A sum of squares for an Anderson impurity model on a star with three arms

The operator cᵢσ removes an electron of spin σ, with nᵢσ = c†ᵢσcᵢσ and nᵢ = nᵢ↑ + nᵢ↓. Summing over both spins, over all sites and over the bonds 1–2, 1–3, 1–4, H = −Σ t(c†ᵢσcⱼσ + h.c.) + Σ U nᵢ↑nᵢ↓ + Σ ε nᵢ. There are N particles. Enclose the lowest eigenvalue E₀ for
  (a) t = 1; U = 6 on site 1 and 0 elsewhere; ε = −3 on site 1 and 0 elsewhere; N = 2
  (b) t = 1; U = 6 on site 1 and 0 elsewhere; ε = −5 on site 1 and 0 elsewhere; N = 4

Bounds are rounded outwards (lower ones down, upper ones up). Unless stated otherwise, percentages come from the rounded numbers as printed.

(a) The aim is to write the energy as a constant plus squares A†A, whose means cannot be negative. H is unchanged by complex conjugation, ↑ ↔ ↓ and the site permutations (2 3 4) and (2 3). Average the ground state over the group that these generate, and write ≃ between operators that then have equal means. Then H ≃ −6n₁↑ − 12c†₁↑c₂↑ + 6n₁↑n₁↓. Take
  A₁ = 4n₁↑ − 9c†₁↑c₄↑ + 4n₁↑n₁↓
    A₁†A₁ = 16n₁↑ + 81n₄↑ + 48n₁↑n₁↓ − 81n₁↑n₄↑ − (36c†₁↑c₄↑ + 36n₁↓c†₁↑c₄↑ + h.c.) ≃ 16n₁↑ + 81n₂↑ − 72c†₁↑c₂↑ + 48n₁↑n₁↓ − 81n₁↑n₂↑ − 72n₁↑c†₁↓c₂↓
  A₂ = 3c†₁↑c†₁↓ − c†₁↓c†₂↑ − c†₁↓c†₃↑ − c†₁↓c†₄↑ (a Q condition, as squares of pairs c†c† are called)
    A₂†A₂ = 12 − 9n₁↑ − 12n₁↓ − n₂↑ − n₃↑ − n₄↑ + 9n₁↑n₁↓ + n₁↓n₂↑ + n₁↓n₃↑ + n₁↓n₄↑ − (3c†₁↑c₂↑ + 3c†₁↑c₃↑ + 3c†₁↑c₄↑ + c†₂↑c₃↑ + c†₂↑c₄↑ + c†₃↑c₄↑ − 3n₁↓c†₁↑c₂↑ − 3n₁↓c†₁↑c₃↑ − 3n₁↓c†₁↑c₄↑ − n₁↓c†₂↑c₃↑ − n₁↓c†₂↑c₄↑ − n₁↓c†₃↑c₄↑ + h.c.) ≃ 12 − 21n₁↑ − 3n₂↑ − 18c†₁↑c₂↑ − 6c†₂↑c₃↑ + 9n₁↑n₁↓ + 3n₁↑n₂↓ + 18n₁↑c†₁↓c₂↓ + 6n₁↑c†₂↓c₃↓
  A₃ = c†₁↑c₁↓ − c†₁↑c₂↓ − c†₁↑c₃↓ − c†₁↑c₄↓ (a G condition, as squares of one-body operators are called)
    A₃†A₃ = n₁↓ + n₂↓ + n₃↓ + n₄↓ − n₁↑n₁↓ − n₁↑n₂↓ − n₁↑n₃↓ − n₁↑n₄↓ − (c†₁↓c₂↓ + c†₁↓c₃↓ + c†₁↓c₄↓ − c†₂↓c₃↓ − c†₂↓c₄↓ − c†₃↓c₄↓ − n₁↑c†₁↓c₂↓ − n₁↑c†₁↓c₃↓ − n₁↑c†₁↓c₄↓ + n₁↑c†₂↓c₃↓ + n₁↑c†₂↓c₄↓ + n₁↑c†₃↓c₄↓ + h.c.) ≃ n₁↑ + 3n₂↑ − 6c†₁↑c₂↑ + 6c†₂↑c₃↑ − n₁↑n₁↓ − 3n₁↑n₂↓ + 6n₁↑c†₁↓c₂↓ − 6n₁↑c†₂↓c₃↓
  (Σn − 2) ≃ −2 + 2n₁↑ + 6n₂↑, whose mean is 0
Let W = A₁†A₁ + 3A₂†A₂ + 3A₃†A₃ − 14(Σn − 2), and compare it with the energy term by term:
operator | coefficient in W | in 12H
c†₁↑c₂↑ | −72 + 3·(−18) + 3·(−6) = −144 | −144
n₁↑n₁↓ | 48 + 3·9 + 3·(−1) = 72 | 72
n₁↑ | 16 + 3·(−21) + 3 − 14·2 = −72 | −72
n₂↑ | 81 + 3·(−3) + 3·3 − 14·6 = −3 | 0
n₁↑n₂↑ | −81 | 0
n₁↑c†₁↓c₂↓ | −72 + 3·18 + 3·6 = 0 | 0
n₁↑n₂↓ | 3·3 + 3·(−3) = 0 | 0
c†₂↑c₃↑ | 3·(−6) + 3·6 = 0 | 0
n₁↑c†₂↓c₃↓ | 3·6 + 3·(−6) = 0 | 0
1 | 3·12 − 14·(−2) = 64 | 0
So 12H ≃ W − 64 + 3n₂↑ + 81n₁↑n₂↑. As ⟨W⟩ ≥ 0 and products of n's have means in [0, 1] and the other terms in [−½, ½], E₀ ≥ −16/3 ≥ −5.3334.

For an upper bound, fill the orbital (2, 1, 1, 1) with both spins. Then γᵢⱼ = ⟨c†ᵢcⱼ⟩ for one spin is the sum of vᵢvⱼ/|v|² over the orbitals v, so γ₁₁ = 4/7, γ₂₂ = γ₃₃ = γ₄₄ = 1/7, γ₁₂ = γ₁₃ = γ₁₄ = 2/7. By Wick's theorem, ⟨nᵢnⱼ⟩ = γᵢᵢγⱼⱼ − γᵢⱼ², without the last term for opposite spins, so ⟨n₁↑n₁↓⟩ = 16/49. This gives −12·(2/7) = −24/7 from the hopping, 6·(16/49) = 96/49 from the interaction and −6·(4/7) = −24/7 from the site terms. So ⟨H⟩ = −240/49 ≤ −4.8979.

Hence −5.3334 ≤ E₀ ≤ −4.8979, a gap of 13% of the energy that the trial state gains by hopping (3.429). Numerically (uncertified) E₀ ≈ −5.2749, so the upper bound has 87% of the slack. Of the unrounded lower bound's slack in the ground state, in shares rounded to add up, the squares in turn hold 17%, 9%, 3%, and the leftover terms 71%.

(b) Average as before. Then H ≃ −10n₁↑ − 12c†₁↑c₂↑ + 6n₁↑n₁↓. Take
  A₁ = 3c₁↑ − 4c₂↑ − 4c₃↑ − 4c₄↑ + 6n₁↓c₁↑
    A₁†A₁ = 9n₁↑ + 16n₂↑ + 16n₃↑ + 16n₄↑ + 72n₁↑n₁↓ − (12c†₁↑c₂↑ + 12c†₁↑c₃↑ + 12c†₁↑c₄↑ − 16c†₂↑c₃↑ − 16c†₂↑c₄↑ − 16c†₃↑c₄↑ + 24n₁↓c†₁↑c₂↑ + 24n₁↓c†₁↑c₃↑ + 24n₁↓c†₁↑c₄↑ + h.c.) ≃ 9n₁↑ + 48n₂↑ − 72c†₁↑c₂↑ + 96c†₂↑c₃↑ + 72n₁↑n₁↓ − 144n₁↑c†₁↓c₂↓
  A₂ = 15c†₁↑ + 4c†₂↑ + 4c†₃↑ + 4c†₄↑ − 6n₁↓c†₁↑
    A₂†A₂ = 273 − 225n₁↑ − 144n₁↓ − 16n₂↑ − 16n₃↑ − 16n₄↑ + 144n₁↑n₁↓ − (60c†₁↑c₂↑ + 60c†₁↑c₃↑ + 60c†₁↑c₄↑ + 16c†₂↑c₃↑ + 16c†₂↑c₄↑ + 16c†₃↑c₄↑ − 24n₁↓c†₁↑c₂↑ − 24n₁↓c†₁↑c₃↑ − 24n₁↓c†₁↑c₄↑ + h.c.) ≃ 273 − 369n₁↑ − 48n₂↑ − 360c†₁↑c₂↑ − 96c†₂↑c₃↑ + 144n₁↑n₁↓ + 144n₁↑c†₁↓c₂↓
Let W = A₁†A₁ + A₂†A₂:
operator | in W | in 36H
c†₁↑c₂↑ | −72 − 360 = −432 | −432
n₁↑n₁↓ | 72 + 144 = 216 | 216
n₁↑ | 9 − 369 = −360 | −360
n₂↑ | 48 − 48 = 0 | 0
c†₂↑c₃↑ | 96 − 96 = 0 | 0
n₁↑c†₁↓c₂↓ | −144 + 144 = 0 | 0
1 | 273 | 0
So 36H ≃ W − 273. As ⟨W⟩ ≥ 0, E₀ ≥ −91/12 ≥ −7.5834.

For an upper bound, fill the orthogonal orbitals (−1, −2, 4, −3) and (3, 1, 2, 1) with both spins. Then γ₁₁ = 19/30, γ₂₂ = 1/5, γ₃₃ = 4/5, γ₄₄ = 11/30, γ₁₂ = γ₁₃ = 4/15, γ₁₄ = 3/10. By Wick's theorem, ⟨n₁↑n₁↓⟩ = 361/900. This gives −8·(4/15) − 4·(3/10) = −10/3 from the hopping, 6·(361/900) = 361/150 from the interaction and −10·(19/30) = −19/3 from the site terms. So ⟨H⟩ = −7.26.

Hence −7.5834 ≤ E₀ ≤ −7.26, a gap of 9.7% of the energy that the trial state gains by hopping (3.333). Numerically E₀ ≈ −7.5090, so the upper bound has 77% of the slack. The squares hold 45%, 55%.